Raising a lower bound a few Pauli strings at a time: 6 electrons in 6 orbitals of aniline with its H8–N–C2–C3 dihedral at 90°

Aniline (C₆H₇N, SMILES Nc1ccccc1, with its heavy atoms numbered from the left), turned about its N–C2 bond so that the dihedral H8–N–C2–C3 is 90° (from 22°). Bond lengths in Å: N–C2, C3–C4, C5–C6, C6–C7 1.38; C2–C3 1.39; C2–C7 1.40. We keep 6 electrons in 6 delocalized RHF/6-31G orbitals, named by their main parts, and freeze the other 44. Filled in the mean field: 1 = σ(N–C2), 2 = π(C2–C3–C4) + π(C2–C7–C6), 3 = π(C2–C3–C4) − π(C2–C7–C6). Empty: 4 = π*(C5–C6–C7) − π*(C3–C2–C7), 5 = π*(C5–C6–C7) + π*(C3–C2–C7), 6 = σ*(N–C2).

We keep only the states in which each of the orbital pairs (1, 6), (2, 5) and (3, 4) holds one up and one down electron. Each electron is then a qubit, which is 0 in the first orbital of its pair and 1 in the second. Qubits 1, 2 and 3 are the pairs' up electrons, and 4, 5 and 6 their down electrons. Leaving out states can only raise the energy, so a lower bound for these qubits is not one for the whole active space. In Pauli strings, with rounded coefficients in millihartree and without its constant or any very small terms, H is defined as the average of this sum and its image under the exchange of qubits 1 ↔ 4, 2 ↔ 5 and 3 ↔ 6:
−43 X1 − 1141 Z1 − 7 X2 − 558 Z2 + 76 X3 − 330 Z3 + 27 X1X2 − 6 X1Z2 + 3 Z1X2 + 10 X1X3 + 9 X1Z3 + 171 X1X4 + 28 X1Z4 + 16 Z1Z4 + 50 X1X5 − 6 X1Z5 + 5 Z1X5 + 10 X1X6 + 18 X1Z6 + 2 Z1Z6 + 51 X2X3 − 17 X2Z3 + 7 Y2Y3 − 14 Z2X3 − 25 Z2Z3 + 63 X2X5 − 30 X2Z5 + 25 Z2Z5 − 3 X2X6 + 46 X2Z6 − 57 Z2X6 − 3 Z2Z6 + 56 X3X6 − 7 X3Z6 + 19 Z3Z6

E₀ is the lowest eigenvalue of this H. Its energy is linear in the moments, the expectation values of Pauli strings. As H is real, we can take the state to be real, so that strings with an odd number of Y's have moment zero. We also average the state over the exchange, so that a string and its image have the same moment. Minimizing ⟨H⟩ over all values of the moments that meet a chosen set of necessary conditions is a semidefinite program, and gives a lower bound (the moment or sum-of-squares hierarchy, or bootstrap).

The conditions that we impose are:
- Box bounds: every moment is within ±1.
- The square O†O has ⟨O†O⟩ ≥ 0 for every real combination O of the operators in a chosen basis, so that their moment matrix ⟨A†B⟩ is positive semidefinite. The basis can hold 1 and any string on one or two qubits, times i if it has an odd number of Y's. Products follow from X² = Y² = Z² = 1, XY = iZ, YZ = iX and ZX = iY. A moment enters the program when it first appears in H or in a condition, so a larger basis can bring new unknowns. So we test a candidate on the known part of its matrix, leaving out the operators whose products with it are new moments.

This H is small enough to diagonalize, so we do that first. To make a trial state, we take the main kets of the exact lowest state, and optimize and round their amplitudes. This trial state, which we don't normalize, gives an upper bound. Its kets give the qubits in order, with Z = 1 on 0 and Z = −1 on 1.
ψ = 500|000000⟩ − 40|001001⟩ − 37|100100⟩ − 27|010010⟩ − 14|011000⟩ − 14|000011⟩ − 7|010100⟩ − 7|100010⟩ + 5|001010⟩ + 5|010001⟩ + 3|001000⟩ + 3|000001⟩ + 3|101101⟩ + 3|011011⟩ − 2|110000⟩ − 2|000110⟩ + 2|110110⟩ − |101000⟩ + |111100⟩ − |000101⟩ + |100111⟩
Its energy is U ≈ −2017.648, and its correlation energy, counted from its first ket, is 23. By the gap we mean U minus the lower bound, and by a gain or loss a rise or fall of the lower bound. We also use E₀ to judge our progress and decide when to stop.

We start with these operators in the basis:
Basis: 1, X1, iY1, Z1, X2, iY2, Z2, X3, iY3, Z3, X4, iY4, Z4, X5, iY5, Z5, X6, iY6, Z6
The bound is then −2021.27.

At each step we look for single operators or small groups that would rule out the current minimizer, and shortlist them, mainly by cheap estimates that use ψ. We try each candidate by solving again, and keep the one that raises the bound most per operator. Those that we show or work through are picked afterwards: the winner, and a sample that favours large gains and violations. Choices are made before rounding, and ties or very near ties are broken arbitrarily. Gains, losses and computed bounds follow from the rounded gaps, so a very small gain or loss shows as zero. Moments, matrix entries, weights and other diagnostics are each rounded from unrounded values, so they can disagree in the last digits, or show as zero when small. Numbers are computed in floating point unless they are called proved. Proved bounds are rounded outwards, and the windows between them come from the printed numbers, as do percentages. By the minimizer we mean the optimal moments, taken near their analytic centre if they aren't unique.

If a square averages to −v at the minimizer, forcing it up to zero should raise the bound by about kv²/2, where k is its stiffness. A new operator often gains more than that, since it allows other squares too. One extra solve gives the stiffness of every square: 1/k = gᵀ(∇²Φ)⁻¹g, where g is the gradient of that average with respect to the independent moments, and Φ = −μ Σ log det is the interior-point solver's barrier, summed over the blocks and scalar inequalities, at the central path's point with μ = gap/200.

Step 1. The gap is 3.62. We try 30 candidates, and show 9.
(a) The minimizer has ⟨Z3Z6⟩ = 0.90 (1.00 in ψ), ⟨Z3⟩ = 0.975, ⟨X3X6⟩ = −0.21 and ⟨Y3Y6⟩ = 0.21. For O = Z3 + Z6 + 0.4 iX3Y6 − 1.9,
⟨O†O⟩ = 5.77 + 2⟨Z3Z6⟩ − 0.8⟨Y3Y6⟩ − 7.6⟨Z3⟩ + 0.8⟨X3X6⟩ = 5.770 + 1.800 − 0.168 − 7.410 − 0.168 = −0.176, against 0.019 in ψ.
Adding iX3Y6 would bring in 4 new moments, and give the enlarged matrix the lowest eigenvalue −0.060, whose eigenvector's square has stiffness 960, which suggests a gain of 1.7. It gains 1.72.
(b) The minimizer has ⟨Z1Z3⟩ = 0.998 (0.974 in ψ). For O = Z1 − Z3 − 0.2 iY3X6,
⟨O†O⟩ = 2.04 − 2⟨Z1Z3⟩ + 0.4⟨X3X6⟩ = 2.040 − 1.996 − 0.084 = −0.040, against 0.027 in ψ.
Adding iY3X6 would bring in 4 new moments, and give eigenvalue −0.060 and stiffness 960, so we expect 1.7. It gains 1.72.
Gains from other candidates: X1Z4 → 0.81; iZ1Y4 → 0.82; Z2Z6 → 0.36; X3X6 and Z3Z6 → 1.76; X3Z6 → 1.68; Z3X6 → 1.68; iZ3Y6 → 1.67.
We keep iX3Y6.

The dual solution is a certificate: it writes ⟨H⟩ as the bound plus nonnegative terms, such as weighted squares. A term's slack is its value in ψ, so the slacks add up to the gap and show where the bound, or ψ, falls short. In a tight certificate, an operator's square can therefore have a large weight only if the operator nearly annihilates ψ. A certificate's split into squares isn't unique, so squares that we quote in different places can come from different splits.

Step 2. The gap is 1.897. We try 30 candidates, and show 11.
Terms with most slack, taking at most one from each block: the square of Z5 + 0.93 Z2 − 0.88 X3 − 2.6 + … with weight 10 has 0.74.
The off-diagonal moments that lower the minimizer's energy most, relative to ψ, are ⟨X1X4⟩ = −0.156 (−0.147 in ψ; coefficient 171 in ⟨H⟩, counting every term with this moment), ⟨X2X5⟩ = −0.134 (−0.109 in ψ; coefficient 63 in ⟨H⟩) and ⟨X2X3⟩ = −0.071 (−0.058 in ψ; coefficient 51 in ⟨H⟩).
The minimizer has ⟨Z1Z4⟩ = 0.949 (1.00 in ψ), ⟨Z1⟩ = 0.987, ⟨X1X4⟩ = −0.16 and ⟨Y1Y4⟩ = 0.16. For O = iY4 + 0.5 X4 − 0.5 iZ1Y4 + 0.2 X1,
⟨O†O⟩ = 1.54 − 2⟨Z1⟩ + 0.5⟨Z1Z4⟩ + 0.2⟨X1X4⟩ − 0.2⟨Y1Y4⟩ = 1.540 − 1.974 + 0.475 − 0.032 − 0.032 = −0.023, against 0.0034 in ψ.
Adding iZ1Y4 would bring in 5 new moments, and give eigenvalue −0.017 and stiffness 22000, so we expect 3.2, except that a gain can't exceed the gap. It gains 0.778.
Other candidates:
add | lowest eigenvector of the enlarged matrix | eigenvalue −v | eigenvector's square in ψ | k | kv²/2 | gain
iX1Y4 | 0.6 Z1 + 0.6 Z4 + 0.2 iX1Y4 − 0.3 + … | −0.031 | 0.0071 | 5400 | 2.6 | 0.756
X1Z4, iY1Z4 | 0.5 X1 + 0.5 iY1 − 0.5 X1Z4 − 0.5 iY1Z4 + … | −0.049 | <0.0001 | 2700 | 3.2 | 0.780
iY1X4 | 0.6 Z4 + 0.6 Z1 + 0.2 iY1X4 − 0.3 + … | −0.031 | 0.0071 | 5400 | 2.6 | 0.756
iY1Z4 | 0.8 iY1 + 0.4 X1 − 0.4 iY1Z4 + 0.1 X4 + … | −0.017 | 0.0004 | 22000 | 3.2 | 0.778
Z1X4, Z3X4, X4Z5 | 0.6 iY4 − 0.5 Z1X4 + 0.5 X4 + 0.3 X4Z5 + … | −0.026 | 0.0037 | 5600 | 1.9 | 0.776
Z1Z5 | 0.5 Z1 + 0.5 Z5 − 0.5 Z1Z5 − 0.5 | −0.019 | 0.0008 | 96 | 0.017 | 0.007
Z2Z4 | 0.5 Z2 + 0.5 Z4 − 0.5 Z2Z4 − 0.5 | −0.019 | 0.0008 | 96 | 0.017 | 0.007
X2Z5 | 0.8 X2 + 0.4 iY2 − 0.4 X2Z5 − 0.1 iY5 + … | −0.013 | 0.0012 | 14000 | 1.2 | 0.799
iY2Z5 | 0.8 iY2 + 0.4 X2 − 0.4 iY2Z5 + 0.1 X5 + … | −0.013 | 0.0013 | 15000 | 1.3 | 0.798
Z2X5 | 0.8 X5 + 0.4 iY5 − 0.4 Z2X5 − 0.1 iY2 + … | −0.013 | 0.0012 | 14000 | 1.2 | 0.799
We keep X2Z5.

Step 3. The gap is 1.098. We try 29 candidates, and show 6.
Terms with most slack: the square of X1 + X4 + 0.95 Z1 − 1.93 + … with weight 8.9 has 0.72.
The minimizer has ⟨Z1Z4⟩ = 0.949 (1.00 in ψ), ⟨Z1⟩ = 0.987, ⟨X1X4⟩ = −0.16 and ⟨Y1Y4⟩ = 0.16. For O = iY1 + 0.5 X1 − 0.5 iY1Z4 + 0.2 X4,
⟨O†O⟩ = 1.54 − 2⟨Z1⟩ + 0.5⟨Z1Z4⟩ + 0.2⟨X1X4⟩ − 0.2⟨Y1Y4⟩ = 1.540 − 1.974 + 0.475 − 0.032 − 0.032 = −0.023, against 0.0034 in ψ.
Adding iY1Z4 would bring in 5 new moments, and give eigenvalue −0.017 and stiffness 23000, so we expect 3.3, except that a gain can't exceed the gap. It gains 0.772.
Gains from other candidates: iX1Y4 → 0.756; X1Z4 and iY1Z4 → 0.773; iY1X4 → 0.756; iZ1Y4 → 0.772; X3X6 and iY3X6 → 0.076.
We keep iY1Z4. The new certificate has iY1Z4 in the square of X4 + 0.97 iY4 + 0.13 X1 − 0.13 iY1Z4 + …, with weight 546.

Step 4. The gap is 0.326. We try 31 candidates, and show 6.
Terms with most slack: the square of X6 + 0.99 iY6 + 0.43 Z6 − 0.37 + … with weight 64 has 0.14.
The minimizer has ⟨Z1Z5⟩ = 0.961 (0.982 in ψ), ⟨Z1⟩ = 0.989 and ⟨Z2⟩ = 0.991. For O = X2 + iY2 − X2Z4 − iY2Z4,
⟨O†O⟩ = 4 − 4⟨Z2⟩ − 4⟨Z1⟩ + 4⟨Z1Z5⟩ = 4.000 − 3.964 − 3.956 + 3.844 = −0.076, against 0.0034 in ψ.
Adding X2Z4 and iY2Z4 would bring in 12 new moments, and give eigenvalue −0.019 and stiffness 170, so we expect 0.031. They gain 0.010, and separately they gain 0.007 and 0.008. The new minimizer satisfies this square mainly by moving ⟨Z1Z5⟩ from 0.961 to 0.980.
Other candidates:
add | eigenvector | −v | in ψ | k | kv²/2 | gain
Z1Z5 | 0.5 Z1 + 0.5 Z5 − 0.5 Z1Z5 − 0.5 + … | −0.019 | 0.0008 | 160 | 0.029 | 0.007
Z2Z4 | 0.5 Z2 + 0.5 Z4 − 0.5 Z2Z4 − 0.5 + … | −0.019 | 0.0008 | 170 | 0.031 | 0.007
X3X5, iX3Y5 | 0.4 Z3 − 0.4 X3 − 0.4 iY3 − 0.4 + … | −0.0013 | 0.00078 | 72000 | 0.061 | 0.145
iY3Z5, iY3Z6 | 0.7 iY3 + 0.5 X3 − 0.3 iY3Z6 + 0.2 iY3Z5 + … | −0.00072 | 0.0010 | 160000 | 0.041 | 0.066
Y5Y6 | 0.5 iY3 − 0.5 Z6 + 0.5 X3 − 0.03 Y5Y6 + … | −0.00061 | 0.00024 | 190000 | 0.035 | 0.049
We keep X3X5 and iX3Y5. To see why X3X5 and iX3Y5 go together, note that X3X5|000000⟩ = −iX3Y5|000000⟩. So this ket of ψ is annihilated by X3X5 + iX3Y5. Its square averages to 0.016 in ψ, against 1.0 for X3X5 alone. The new certificate has X3X5 in the square of Z3 + 0.62 iY5 + 0.48 X3X5 + 0.46 iX3Y5 − 0.88 + …, with weight 46, and its cross terms with X3X5 supply −28 of the coefficient −57 of ⟨Z2X6⟩ in ⟨H⟩.

Step 5. The gap is 0.181. We try 29 candidates, and show 7.
The minimizer has ⟨Z1Z5⟩ = 0.9623 (0.982 in ψ), ⟨Z1⟩ = 0.98853, ⟨Z2⟩ = 0.99155 and ⟨X2X3⟩ = −0.063. For O = Z2 + 0.76 Z4 + 0.06 iY2X3 − 1.74,
⟨O†O⟩ = 4.6088 + 1.52⟨Z1Z5⟩ + 0.12⟨X2X3⟩ − 3.48⟨Z2⟩ − 2.6448⟨Z1⟩ = 4.60880 + 1.46270 − 0.00756 − 3.45059 − 2.61446 = −0.00111, against 0.027 in ψ.
Adding iY2X3 would bring in 4 new moments, and give eigenvalue −0.0025 and stiffness 12000, so we expect 0.038. It gains 0.052.
Gains from other candidates: Z1Z5 → 0.009; Z1Z6 → 0.011; Z2Z4 → 0.009; Z3X6 → 0.035; Z4Z5 → 0.008; iX5Y6 → 0.048.
We keep iY2X3.

Step 6. The gap is 0.129. We try 29 candidates, and show 10.
Terms with most slack: the square of X4 + 0.95 iY4 + 0.84 Z3 − 0.83 + … with weight 96 has 0.038.
add | eigenvector | −v | in ψ | k | kv²/2 | gain
Z1Z2 | 0.5 Z1 − 0.5 Z1Z2 + 0.5 Z2 − 0.5 + … | −0.014 | 0.0001 | 74 | 0.007 | 0.003
iX1Y4 | 0.3 Z1 + 0.3 Z4 + 0.09 iX1Y4 − 0.8 + … | −0.0038 | 0.0023 | 380 | 0.003 | 0.003
X1Z5 | 0.8 X1 + 0.5 iY1 − 0.3 X1Z5 − 0.08 iY4 + … | −0.0031 | 0.0011 | 870 | 0.004 | 0.003
iY1Z5 | 0.9 iY1 + 0.3 X1 − 0.3 iY1Z5 − 0.2 iY1Z4 + … | −0.0035 | 0.0012 | 690 | 0.004 | 0.003
Z1Z5 | 0.5 Z1Z5 − 0.5 Z1 − 0.5 Z5 + 0.5 + … | −0.014 | 0.0009 | 73 | 0.007 | 0.003
X2X3 | 0.5 iY2X3 + 0.5 X2X3 − 0.5 iY1 + 0.5 iY1Z4 + … | −0.0056 | 0.00051 | 51 | 0.001 | 0.010
iY2Z5 | 0.6 X2Z5 + 0.5 iY2Z5 + 0.3 Z6 − 0.3 Z3 + … | −0.00092 | 0.00059 | 12000 | 0.005 | 0.011
iY3X6 | 0.4 iX3Y6 − 0.4 iY3X6 + 0.4 iY2 − 0.4 iY5 + … | −0.0014 | 0.00035 | 8600 | 0.008 | 0.014
Z4Z5 | 0.5 Z4Z5 − 0.5 Z4 − 0.5 Z5 + 0.5 + … | −0.014 | 0.0001 | 72 | 0.007 | 0.003
iZ5Y6 | 0.6 X6 − 0.4 X2 + 0.4 X2Z5 + 0.2 iZ5Y6 + … | −0.00052 | 0.00058 | 51000 | 0.007 | 0.014
We keep iY3X6. The new certificate has iY3X6 in the square of Z3 + 0.55 X3 + 0.2 iY3X6 − 0.93 + …, with weight 71, and its cross terms with iY3X6 supply 29 of the coefficient 56 of ⟨X3X6⟩ in ⟨H⟩.

With 7 operators added, the bound is −2017.763 and the gap is 0.115. We stop here, because little is left to gain in this way.

Putting every allowed operator into the basis would leave a gap of 0.056.

To see which of the first 5 choices still matter, we take each out of the final basis in turn:
operators | gain when added | loss if removed now
iX3Y6 | 1.72 | 0.005
X2Z5 | 0.799 | 0.683
iY1Z4 | 0.772 | 0.758
X3X5, iX3Y5 | 0.145 | 0.105
iY2X3 | 0.052 | 0.064

The sum-of-squares certificate for the conditions that we chose, rounded to rational numbers and verified in exact arithmetic, proves E₀ ≥ −2017.763. These are some of its main squares:
weight | operator | slack
525 | X4 + 0.97 iY4 + 0.16 X1 + 0.15 iY1 + … | 0.035
203 | X2 + 0.91 iY2 + 0.13 X5 + 0.13 X1 + … | 0.023
108 | Z3 + 0.37 X3 + 0.37 iY3 − 0.98 + … | 0.027
76 | X5 + iY5 + 0.22 iY1 + 0.21 X1 + … | 0.008
36 | X1 + 0.94 iY1 − 0.14 iY4 + 0.08 X3 + … | 0.004
18 | X3 + 0.91 iY3 + 0.63 X6 + 0.48 iY6 + … | 0.006
Note that X4|000000⟩ = −iY4|000000⟩. So this ket of ψ is annihilated by X4 + iY4. Its square averages to 0.023 in ψ, against 1.0 for X4 alone.
Note that X2|000000⟩ = −iY2|000000⟩. So this ket of ψ is annihilated by X2 + iY2. Its square averages to 0.016 in ψ, against 1.0 for X2 alone.
Note that Z3|000000⟩ = |000000⟩. So this ket of ψ is annihilated by Z3 − 1. Its square averages to 0.029 in ψ, against 1.0 for Z3 alone.

With the trial state, we have proved −2017.763 ≤ E₀ ≤ −2017.648, a window of 0.115, or 0.50% of ψ's correlation energy. Our earlier diagonalization gave E₀ ≈ −2017.704, so the lower bound is off by 0.059 and the upper by 0.056.